Bazley's bounds for two particles in a three-dimensional trap, with inverse-quartic repulsion

Two particles in ℝ³ have H = ½(p₁² + p₂² + r₁² + r₂²) + V in oscillator units, with V = 300/r⁴ at distance r. E is the lowest level with relative angular momentum 3 (as for polarized fermions) and an unexcited centre of mass.

Bounds are rounded outwards (lower ones down, upper ones up). Gaps come from the printed numbers.

Write the state as f(r) times the free r³ exp(−r²/4). On f, H = 6 + K + V, and means ⟨…⟩ have the weight r⁸ exp(−r²/2). Here Krᵏ = k rᵏ − k(k + 7) rᵏ⁻², so Kr² = −18 + 2r². ⟨Krᵏ⟩ = 0 gives ⟨r⁻⁴⟩ = 1/35, ⟨r⁻²⟩ = 1/7, ⟨r²⟩ = 9, ⟨r⁴⟩ = 99, ⟨r⁶⟩ = 1287 and ⟨r⁸⟩ = 19305.

K has eigenfunctions f₀ = 1 and f₁ = 1 − (1/9)r², at 0 and 2, and ⟨f₁²⟩ = ⟨1 − (2/9)r² + (1/81)r⁴⟩ = 1 − 2 + 11/9 = 2/9. If P projects on the first n, Schwarz's inequality gives Bazley's V ≥ P(PV⁻¹P)⁻¹P. K plus this smaller operator is an n × n matrix with all other levels untouched, so its levels are lower bounds. V⁻¹ = r⁴/300 needs
⟨f₀|r⁴|f₀⟩ = ⟨r⁴⟩ = 99
⟨f₀|r⁴|f₁⟩ = ⟨r⁴ − (1/9)r⁶⟩ = 99 − 143 = −44
⟨f₁|r⁴|f₁⟩ = ⟨r⁴ − (2/9)r⁶ + (1/81)r⁸⟩ = 99 − 286 + 715/3 = 154/3.
Normalized, V⁻¹ ≈ [[0.3300, −0.3111], [−0.3111, 0.7700]], which is inverted before rounding.
n = 1 gives the level 300/99 ≈ 3.030, but f₁ stays at 2, so only E − 6 ≥ 2.
For n = 2, inverting and adding K gives [[4.895, 1.978], [1.978, 4.098]], with lowest eigenvalue 4.4965 − √(0.3985² + 1.978²) ≈ 2.479 < 4, so E − 6 ≥ 2.478.

From above, ⟨1/r⁴ − (1/9)/r²⟩ = 1/35 − 1/63 = 4/315 and ⟨1/r⁴ − (2/9)/r² + 1/81⟩ = 1/35 − 2/63 + 1/81 = 26/2835 give the Ritz matrix [[8.571, 8.081], [8.081, 14.381]], with lowest eigenvalue 11.476 − √(2.905² + 8.081²) ≈ 2.889. Here are the bounds on E − 6, with gaps relative to V's shift of this level, about 2.58.
n | lower | upper | gap
1 | 2.000 | 8.572 | 255%
2 | 2.478 | 2.889 | 16%
4 | 2.5752 | 2.5780 | 0.11%
8 | 2.57733 | 2.57749 | 0.0062%
16 | 2.57739353 | 2.57739432 | 3.1×10⁻⁵%
32 | 2.5773940035 | 2.5773940104 | 2.7×10⁻⁷%
Inner projections and Rayleigh–Ritz on 16 powers of r, odd ones included (90 ms), give 2.5773940059 ≤ E − 6 ≤ 2.5773940116. Altogether 8.5773940059 ≤ E ≤ 8.5773940104.